Closed-form bounds for a 15-site piece of the square lattice in the Hubbard model

The sites, with one orbital each, lie on a square grid:

     1
 2   3   4   5
 6   7   8   9  10
        11  12  13
        14  15

The 20 nearest-neighbour bonds are 2–3–4–5, 6–7–8–9–10, 11–12–13, 14–15, 1–3, 2–6, 3–7, 4–8, 5–9, 8–11, 9–12, 10–13, 11–14 and 12–15. The Hamiltonian is H = −t Σ hᵢⱼ + U Σ nᵢ↑nᵢ↓, where hᵢⱼ = Σσ (c†ᵢσ cⱼσ + h.c.) hops along a bond. Here t = 1 and U = 2, so energies are in units of t.

We bracket E₀, the lowest energy of this finite lattice model with 15 electrons, from the bond graph and its spectrum. Working figures are rounded, while bounds come from interval arithmetic.

Bounds are rounded outwards (lower ones down, upper ones up), and working figures to the nearest. Gaps and percentages come from the printed bounds, and a percentage after “at least” is rounded down.

The graph is bipartite, with the eight sites 1, 2, 4, 7, 9, 11, 13 and 15 on one sublattice and seven on the other, so by Lieb's theorem the ground state has spin 1/2. Its adjacency matrix A has three zero eigenvalues, and the others are ±x, where y = x² solves y⁶ − 20y⁵ + 138y⁴ − 410y³ + 548y² − 300y + 48 = 0. So x = 3.0183, 2.3588, 1.5896, 1.3057, 0.9106 and 0.5149. Dropping the repulsion gives E₀ ≥ −2Σx ≥ −19.396.

Langer and Mattis's bound splits H − 7.5 by spin, into two copies of Tσ + 0.5Σsᵢ(nᵢσ − ½), where Tσ is one spin's hopping and sᵢ = 2nᵢ,−σ − 1 = ±1 is conserved. With s the diagonal matrix of those signs, each is at least −½tr√(A² + 0.25 − 0.5(As + sA)). Changing sign on one sublattice reverses only the last term, so by concavity it can be dropped:
E₀ ≥ 7.5 − tr√(A² + 0.25) ≈ 7.5 − 2(3.0594 + 2.4112 + 1.6664 + 1.3982 + 1.0388 + 0.7177) − 3×0.5 = −14.5834, and the certified bound is E₀ ≥ −14.584.

Counting closed walks avoids the eigenvalues. From tr A² = 40, Jensen's inequality gives E₀ ≥ 7.5 − 15√(8/3 + 0.25) ≥ −18.118. The graph has 20 bonds, 40 two-bond paths, 78 three-bond paths, 19 three-armed stars, six 4-cycles, 28 tailed 4-cycles and five 6-cycles, so tr A⁴ = 2×20 + 4×40 + 8×6 = 248 and tr A⁶ = 2×20 + 12×40 + 6×78 + 12×19 + 48×6 + 12×28 + 12×5 = 1900. The Gauss rule with these moments of y = x² has nodes at the roots of 530y² − 4645y + 3624, 0.8657 and 7.8984, with weights 11.1588 and 3.8412. It can only overestimate √(y + 0.25), whose fourth derivative is negative, so E₀ ≥ −15.252, which recovers 81% of the 3.534 that Jensen lost.

For upper bounds, let the two spins fill the negative levels of −A with opposite staggered potentials ±Δ. At Δ = 0.5, with ω = √(x² + Δ²), each eigenvalue ±x contributes −x²/ω to the hopping energy and Δ/ω to the total staggered moment.

x | eigenvalues | ω | x²/ω | Δ/ω
3.0183 | 2 | 3.059 | 2.978 | 0.163
2.3588 | 2 | 2.411 | 2.308 | 0.207
1.5896 | 2 | 1.666 | 1.517 | 0.300
1.3057 | 2 | 1.398 | 1.219 | 0.358
0.9106 | 2 | 1.039 | 0.798 | 0.481
0.5149 | 2 | 0.718 | 0.369 | 0.696
0.0000 | 3 | 0.500 | 0.000 | 1.000

The hopping energy is −18.378, and the moment per site is m = 0.4940. Each site's double occupancy is (1 − mᵢ²)/4, and uneven moments only lower the total, so this spin-density wave's repulsion is at most 7.5(1 − m²) ≈ 5.670, and E₀ ≤ −12.708. A self-consistent unrestricted determinant reaches −12.760, with |n↑ − n↓| = 0.64 (1), 0.57 (10, 14), 0.56 (15), 0.55 (2, 13), 0.48 (12), 0.47 (5, 7, 11), 0.45 (4), 0.44 (6), 0.43 (9), 0.31 (8) and 0.29 (3) on the sites in brackets.

A product of singlets puts the two-electron ground state on 2–6, 3–7, 4–8, 5–9, 10–13, 11–14 and 12–15 (1 − √5 = −1.2361 each), and leaves one electron on site 1. The other 13 bonds average to zero, so E₀ ≤ −8.652.

With the unrestricted determinant, −14.584 ≤ E₀ ≤ −12.760, a gap of 14% of that state's binding energy from separate sites. A matrix-product state of bond dimension 200 reaches −13.450, so at least 37% of that gap is on the upper side. The ground state is also a trial state at any other U′, with energy E₀ + (U′ − 2)D, where D = Σ⟨nᵢ↑nᵢ↓⟩. Langer and Mattis's bound is −19.396 at U′ = 0 and −10.330 at U′ = 5, so (−10.330 + 13.450)/3 ≤ D ≤ (−13.450 + 19.396)/2. The mean double occupancy D/15 therefore lies between 0.069 and 0.199.